Shooting with a truncated series for a quadratic-plus-quartic potential in three dimensions

(a) A particle in three dimensions has H = −∇² + V with V = r⁴/20 + r²/2 (ħ²/2m = 1). E₀ is its lowest energy with angular momentum ℓ = 1. Enclose E₀ with a few terms of a Taylor series.
(b) As in (a), with V = 2r⁴ + r²/2.

(a) Writing ψ = rYf(r), with Y a spherical harmonic, makes f a radial function in 5 dimensions, with ∇²f = f″ + 4f′/r and weight r⁴.

Solve (H − E)Pφ = 0 by a series P = Σcₙrⁿ with c₀ = 1, and cut it off, leaving (H − E)Pφ = Rφ. If P > 0 and R ≥ 0, Barta's inequality gives E₀ ≥ E. If R ≤ 0 up to a first zero of P, then Pφ cut off there is a trial state, and E₀ ≤ E.

With E = 4 and φ = e^(−r²/2), n(n + 3)cₙ = (2n − 3)cₙ₋₂ − (1/2)cₙ₋₄ + (1/20)cₙ₋₆. So c₂ = 1/10 and c₄ = (1/2 − 1/2)/28 = 0. Stopping there,
  P = r²/10 + 1 > 0
  R = r⁶/200 ≥ 0
so E₀ ≥ 4.

With E = 22/5 and φ = e^(−r²/2), n(n + 3)cₙ = (2n − 17/5)cₙ₋₂ − (1/2)cₙ₋₄ + (1/20)cₙ₋₆. So c₂ = (3/5)/10 = 3/50 and c₄ = (69/250 − 1/2)/28 = −1/125. Stopping there,
  P(5) = 1 + 3/2 − 5 < 0
  −R = r⁸/2500 − 7r⁶/1000 + 61r⁴/1250 = (1/2500)r⁴(r² − 35/4)² + 727r⁴/40000 ≥ 0 up to r = 5
so E₀ ≤ 22/5 = 4.4.

So 4.00 ≤ E₀ ≤ 4.40, a gap of 9.6% of the height above the bottom of the well. Numerically (uncertified) E₀ ≈ 4.168. On the same scale the lower bound misses it by 4.0%, and the upper by 5.6%.

(b) With E = 9 and φ = e^(−3r²/4), n(n + 3)cₙ = (3n − 15/2)cₙ₋₂ − (7/4)cₙ₋₄ + 2cₙ₋₆. So c₂ = (−3/2)/10 = −3/20, c₄ = (−27/40 − 7/4)/28 = −97/1120 and c₆ = (−291/320 + 21/80 + 2)/54 = 433/17280. Stopping there,
  P = 433r⁶/17280 − 97r⁴/1120 − 3r²/20 + 1 = (r² − 3)²(433r²/17280 + 257/4032) + 31r²/4480 + 191/448 > 0
  R = 433r¹⁰/8640 − 21005r⁸/96768 + 3053r⁶/11520 = (433/8640)r⁶(r² − 9/4)² + 4091r⁸/483840 + 521r⁶/46080 ≥ 0
so E₀ ≥ 9.

With E = 10 and φ = e^(−5r²/4), n(n + 3)cₙ = (5n − 15/2)cₙ₋₂ − (23/4)cₙ₋₄ + 2cₙ₋₆. So c₂ = (5/2)/10 = 1/4 and c₄ = (25/8 − 23/4)/28 = −3/32. Stopping there,
  P(3) = 1 + 9/4 − 243/32 < 0
  −R = 3r⁸/16 − 133r⁶/128 + 99r⁴/64 = (3/16)r⁴(r² − 133/48)² + 1319r⁴/12288 ≥ 0 up to r = 3
so E₀ ≤ 10.

So 9.00 ≤ E₀ ≤ 10.00, a gap of 11% of the height above the bottom of the well. Numerically (uncertified) E₀ ≈ 9.477. On the same scale the lower bound misses it by 5.0%, and the upper by 5.5%.